Whole electrons as constraints: GaCl as its bond stretches, (8e, 7o)

The bond length is set to r = 2.22, 3.2, 3.8 and 4.4 Å. At each point H is the Coulomb Hamiltonian of 8 electrons in the 7 active orbitals of a ¹A₁ CASSCF/cc-pVDZ solution, with 20 inner orbitals (11 a₁, 1 a₂, 4 b₁, 4 b₂) kept full. This finite model is defined by its integrals in double precision, and its lower bounds say nothing about the continuum.

The active orbitals are rotated to diagonalize their Löwdin population on one side of the bond, A (Cl), assigned to A if that exceeds ½, and made natural within each side. At 4.4 Å, A has orbitals 1, 2 and 3 of these (C2v labels):
1 (b₁): Cl 3pπ
2 (b₂): Cl 3pπ
3 (a₁): Cl 3pσ
4 (a₁): Ga 4sσ
5 (a₁): Ga 4pσ
6 (b₁): Ga 4pπ
7 (b₂): Ga 4pπ

E(r) is H's lowest singlet eigenvalue, in millihartree (mEh) from −2382.832 hartree, and the stretching energy is E(4.4 Å) − E(2.22 Å). Do the density-matrix lower bounds share out fractions of an electron, and what does it buy to forbid that?

Energy bounds are rounded outwards (lower ones down, upper ones up). The gaps and percentages that follow come from the printed numbers.

⟨H⟩ is linear in the one- and two-electron density matrices (the moments), so its minimum under conditions that every state obeys is a lower bound, here certified in interval arithmetic. The minimizing moments are called the optimum. With annihilators a, occupations n = a†a and their total N, ⟨B†B⟩ ≥ 0 for any linear combination B of monomials aa (D), a†a† (Q) or a†a (G). For aaa (T1) or a†aa (T2), the three-electron terms cancel in ⟨B†B + BB†⟩ ≥ 0. The moments are spin-invariant, and obey the sum rules ⟨X(N − 8)⟩ = ⟨XS_z⟩ = 0 for X = 1 or a†a.

A count K, meaning a sum of occupations with integer coefficients, has integer eigenvalues, so ⟨(K − j)(K − j − 1)⟩ ≥ 0 for every whole j. This cut is linear in the moments. It says that if ⟨K⟩ has the fractional part f, then K's variance is at least f(1 − f), where G only asks for 0.

Full CI gives a numerically exact trial state Ψ, and a stretching energy of 131.02 mEh. Each lower bound below is followed by its gap to the trial energy, as a share of that. N_A counts the active electrons on A, and is listed by its mean and variance (rounded and uncertified).
r | E ≤ | N_A in Ψ | E ≥ by DQG | its N_A | E ≥ by DQG+T1+T2 | its N_A
2.22 Å | −0.415 | 5.330, 0.412 | −3.45 (2.3%) | 5.323, 0.410 | −0.465 (0.038%) | 5.329, 0.412
3.2 Å | 61.859 | 5.546, 0.278 | 58.80 (2.3%) | 5.539, 0.278 | 61.842 (0.013%) | 5.546, 0.278
3.8 Å | 101.460 | 5.579, 0.254 | 98.82 (2.0%) | 5.573, 0.255 | 101.451 (0.0069%) | 5.579, 0.254
4.4 Å | 130.605 | 5.522, 0.253 | 128.19 (1.8%) | 5.521, 0.253 | 130.599 (0.0046%) | 5.522, 0.253
At 4.4 Å neither optimum clearly breaks the cut for N_A, but other counts can still be too sharp.

At 4.4 Å, Ψ has the leading weights |2222000⟩ 0.503, |2212100⟩ 0.448, |2220020⟩ 0.0098, |2220002⟩ 0.0098 (digits are occupations), and the mean occupations 2.00, 2.00, 1.53, 1.92, 0.47, 0.04, 0.04. The DQG optimum has 1.99, 1.99, 1.54, 1.91, 0.47, 0.05, 0.05. A search over coefficients 0 and ±1 now adds, one at a time, cuts that are violated by over 0.001 (n with no arrow counts both spins). Each line describes the optimum under the cuts above it, only the first few are shown, and a sum marked ≈ was taken before rounding. From DQG, each line's cut is the best of up to six tried.

From DQG, where E ≥ 128.19:
K = n₄↓ + n₅↑ + n₆↑ + n₇↑ has the mean 1.2396 and the variance 0.1806, below 0.2396×0.7604 = 0.1822 (in Ψ, 1.2391 and 0.1822). Imposing ⟨(K − 1)(K − 2)⟩ ≥ 0 gives E ≥ 128.26, with 2.9% of the gap closed.
K = n₁ + n₂ + n₃ + n₅↑ has the mean 5.7537 and the variance 0.1842, below 0.7537×0.2463 = 0.1856 (in Ψ, 5.7579 and 0.1869). Imposing ⟨(K − 5)(K − 6)⟩ ≥ 0 gives E ≥ 128.29, with 4.1% of the gap closed so far.
K = n₄↓ + n₅↓ + n₆↑ + n₇↑ has the mean 1.2402 and the variance 0.1812, below 0.2402×0.7598 = 0.1825 (in Ψ, 1.2391 and 0.1821). Imposing ⟨(K − 1)(K − 2)⟩ ≥ 0 gives E ≥ 128.34, with 6.2% of the gap closed so far.

The lower bounds after a few rounds of such cuts, with the share of each gap that the cut for N_A alone closes, and that all of them close (– if the search found none violated by over 0.001 at the start, or there was no gap):
r | DQG and cuts | N_A alone | all cuts | DQG+T1+T2 and cuts | N_A alone | all cuts
2.22 Å | −3.45 (2.3%) | – | – | −0.465 (0.038%) | – | –
3.2 Å | 58.80 (2.3%) | – | – | 61.842 (0.013%) | – | –
3.8 Å | 98.87 (2.0%) | – | 1.9% | 101.451 (0.0069%) | – | –
4.4 Å | 128.34 (1.7%) | – | 6.2% | 130.599 (0.0046%) | – | –

At 4.4 Å, DQG with cuts (3.0 s, the whole search included) is still looser than DQG+T1+T2 without (2.0 s). In this orbital space the stretching energy is at least 128.19 − (−0.415) = 128.605 mEh by DQG, and at least 130.599 − (−0.415) = 131.014 by DQG+T1+T2.